Onsager's lower bound for Ar¹⁴⁺

Ar¹⁴⁺ (beryllium-like argon) has 4 electrons and a fixed nucleus, with H = Σᵢ(−½∇ᵢ² − 18/rᵢ) + W (continuum, nonrelativistic, atomic units), where W sums 1/rᵢⱼ over 6 pairs. Bound its lowest energy E by replacing W with a one-electron potential.

Bounds are rounded outwards (lower ones down, upper ones up). Gaps and percentages come from the printed numbers.

The Hartree–Fock determinant 1s² 2s² ¹S gives E ≤ −377.53. Its repulsion, 26.64, is a spherical Hartree energy of 40.79 less X = 14.15 for exchange and self-interaction. Dropping W leaves hydrogenic shells with 2 and 2 electrons, so E ≥ −18²(2/2 + 2/8) = −405.00.

Smear each electron into a unit cloud ∝ exp(−|x − xᵢ|²/s²). By Newton's theorem two clouds repel by at most 1/rᵢⱼ, and the 4 clouds minus any screening charge σ have positive Coulomb energy, a square that we drop. If σ is a sum of Gaussians with charges q and radii a,

W ≥ Σᵢu(rᵢ) − D,  u(r) = Σq erf(r/√(a² + s²))/r − 1/(√(2π)s),  D = ΣΣqq′/√(π(a² + a′²)).

The electrons are now independent, so E is at least the sum of the 4 lowest levels of −½∇² − 18/r + u, less D. One Gaussian, with q = 3.74, a = 0.22 and s = 0.15, makes u = 3.74 erf(r/√0.0709)/r − 1/(0.15√(2π)) and D = 3.74²/(0.22√(2π)) ≤ 25.37. Sturm counts bound the levels from below, per electron: 1s² −149.45, 2s² −32.81, so E ≥ −364.52 − 25.37 = −389.89.

Mean radii run from 0.085 to 0.36, so let each electron take, at each r, the allowed s that makes u largest. Each row refits the parameters (the first four rows start from the later ones), and its gap is measured from −377.53.

Gaussians in σ | total charge | allowed widths | E ≥ | gap | gap/X | seconds
1 | 3.74 | 0.15 | −389.89 | 12.36 | 0.873 | 0.4
2 | 4 | 0.14 | −389.70 | 12.17 | 0.860 | 0.3
2 | 4.01 | 0.087, 0.21 | −387.85 | 10.32 | 0.729 | 0.3
2 | 3.96 | 0.082, 0.15, 0.26 | −387.56 | 10.03 | 0.709 | 0.3
1 | 3.41 | all | −388.02 | 10.49 | 0.741 | 0.2
2 | 3.94 | all | −387.21 | 9.68 | 0.684 | 0.3

Of the first row's gap, more Gaussians alone remove 1.5%, free widths alone 15%, and both 22%.

With the single width 0.14, (q, a) = (1.7, 0.15), (2.3, 0.33) gives D ≤ 26.26 and, per electron, the lower bounds 1s² −149.03, 2s² −32.69, so E ≥ −363.44 − 26.26 = −389.70.

The last row's (q, a) = (1.83, 0.097), (2.11, 0.35) gives D ≤ 30.85 (the unrounded sum of self-energies near 13.8, 5.07 and a cross term near 12.0). At a few radii, with one term for each Gaussian and the smeared electron's self-energy last, adding the terms as rounded:

r | best s | u(r) | screened charge 18 − ru
0.05 | 0.073 | 16.1 + 6.6 − 5.5 = 17.2 | 17.1
0.1 | 0.090 | 13.1 + 6.4 − 4.4 = 15.1 | 16.5
0.2 | 0.14 | 8.3 + 5.8 − 2.8 = 11.3 | 15.7
0.5 | 0.31 | 3.55 + 3.67 − 1.29 = 5.93 | 15.0
1 | 0.63 | 1.78 + 2.01 − 0.63 = 3.16 | 14.8

Its lowest levels, beside those of the bare nucleus:

subshell | electrons | −18²/2n² | level ≥ | running sum
1s | 2 | −162 | −146.24 | −292.48
2s | 2 | −40.5 | −31.94 | −356.36

So E ≥ −356.36 − 30.85 = −387.21, and the gap of 9.68 is 2.6% of the upper bound's size and 36% of the repulsion. Deleting each Gaussian in turn, without refitting, costs 9.1 and 5.0.

Evaluating each step in the determinant splits the gap (uncertified):

source | first row | last row
smearing | 8.39 | 5.59
square: clouds about their mean | 3.65 | 3.96
square: that mean minus σ | 0.16 | 0.01
the rest: orbital relaxation, mesh and rounding | 0.16 | 0.12

The hole energy, u minus the potential of σ, stands in for exchange. Per electron:

orbital | ⟨r⟩ | s there | exchange | hole energy | ratio
1s | 0.085 | 0.084 | −5.67 | −7.75 | 1.4
2s | 0.36 | 0.23 | −1.41 | −2.82 | 2.0

Summed over the determinant's electrons, hole energies overshoot exchange by 4.2 and 2.8 in shells n = 1 and 2. The gap is 31% of the 2s orbital's binding energy, 31.1.